Sums of squares for a spin-½ chain with XIX and XZ terms

Each site n ∈ ℤ has a spin ½, with Pauli matrices Xₙ, Yₙ, Zₙ, and

H = Σₙ [−XₙXₙ₊₂ − 1.5 XₙZₙ₊₁].

Bound the ground-state energy per site, e, by writing H as a constant plus squares.

Bounds are rounded outwards (lower ones down, upper ones up), but values after ≈ are rounded to the nearest. Gaps come from the printed numbers.

Term by term, e ≥ −2.5. Anticommuting terms do better: (−X₁X₃ − 1.5X₂Z₃)² = 3.25, so e ≥ −√3.25 ≥ −1.803.

A square A†A has a nonnegative mean, and a Pauli string's lies in [−1, 1]. Write ≃ for equality once summed over translates.
A = 3 − 2Z₁X₂ − 2X₁X₃ has A†A = 17 − 12Z₁X₂ − 12X₁X₃.
B = 6 − 2X₁Z₂ − 4X₂Z₃ − 3X₁X₃ has B†B = 65 − 24X₁Z₂ − 48X₂Z₃ + 12Z₂X₃ − 36X₁X₃ ≃ 65 − 72X₁Z₂ + 12Z₁X₂ − 36X₁X₃.
The summand of H is then ≃ (1/48) A†A + (1/48) B†B − 41/24, so e ≥ −41/24 ≈ −1.7083.

A better choice:
C = 9 − 6X₂Z₃ − 4X₃Z₄ + 2Y₁Y₃ − 3X₃X₅ has C†C = 146 − 108X₂Z₃ − 72X₃Z₄ + 24Z₄X₅ + 36Y₁Y₃ − 54X₃X₅ ≃ 146 − 180X₁Z₂ + 24Z₁X₂ − 54X₁X₃ + 36Y₁Y₃.
D = 1 − 6X₁Z₂ + 3Y₁Y₂ − 3Y₂Y₃ + 6Z₂X₃ − X₁X₃ has D†D = 92 − 24X₁Z₂ + 6Y₁Y₂ − 36Z₁X₂ − 36X₂Z₃ − 6Y₂Y₃ + 24Z₂X₃ − 74X₁X₃ − 18Y₁Y₃ ≃ 92 − 60X₁Z₂ − 12Z₁X₂ − 74X₁X₃ − 18Y₁Y₃.
The summand of H is then ≃ (1/202) C†C + (1/101) D†D − 165/101 − (3/202) X₁Z₂, so e ≥ −165/101 − 3/202 = −333/202 ≈ −1.6485.

Matrix-product states of bond dimension χ give e ≤ −1.471 (χ = 2), −1.486 (χ = 4) and −1.488 (χ = 8 to 32). From its unrounded means, the best has ⟨C†C⟩ = 19.1 and ⟨D†D⟩ = 6.0. With their weights these contribute 0.095 + 0.059 = 0.154 to its excess of about 0.161 over −333/202, and the leftover strings the rest. The best product state found has −1.4014, which puts the correlation energy at about 0.0866. Gaps to −1.488 below are fractions of that.

A semidefinite program finds the best squares built from all strings, of limited length, in a window of sites, with leftover terms of H bounded by their size:

most factors | most sites spanned | window | strings | e ≥ | gap | time
1 | 1 | 4 | 13 | −2.5 | 12× | 0.01 s
1 | 1 | 12 | 37 | −2.5 | 12× | 0.01 s
2 | 2 | 4 | 40 | −1.673 | 214% | 0.01 s
2 | 2 | 10 | 112 | −1.576 | 102% | 0.04 s
2 | 3 | 6 | 100 | −1.573 | 98% | 0.04 s
3 | 3 | 4 | 112 | −1.673 | 214% | 0.03 s
3 | 3 | 6 | 208 | −1.565 | 89% | 0.1 s
2 | 3 | 10 | 184 | −1.545 | 66% | 0.1 s
3 | 3 | 8 | 304 | −1.532 | 51% | 0.6 s
3 | 3 | 12 | 496 | −1.514 | 30% | 5 s
3 | 4 | 6 | 397 | −1.565 | 89% | 0.4 s
4 | 4 | 6 | 640 | −1.565 | 89% | 2 s

So −1.514 ≤ e ≤ −1.488. The lower bound comes from the row (3, 3, 12), by a separate certificate that is not printed. The row (2, 3, 10) falls from −1.545 to −1.552 when the squares may not use XₙZₙ₊₁ anywhere, −1.552 without ZₙXₙ₊₁, −1.551 without the identity, −1.550 without Yₙ, −1.550 without XₙXₙ₊₁, −1.550 without XₙZₙ₊₂, −1.549 without Xₙ and −1.548 without XₙYₙ₊₁. Other strings, which it uses no more than these, were not tested.

uncertified mean | best row's optimum | trial state
XₙXₙ₊₂ | 0.663 | 0.656
XₙZₙ₊₁ | 0.567 | 0.555
ZₙXₙ₊₁ | 0.554 | 0.546
YₙYₙ₊₂ | −0.155 | −0.130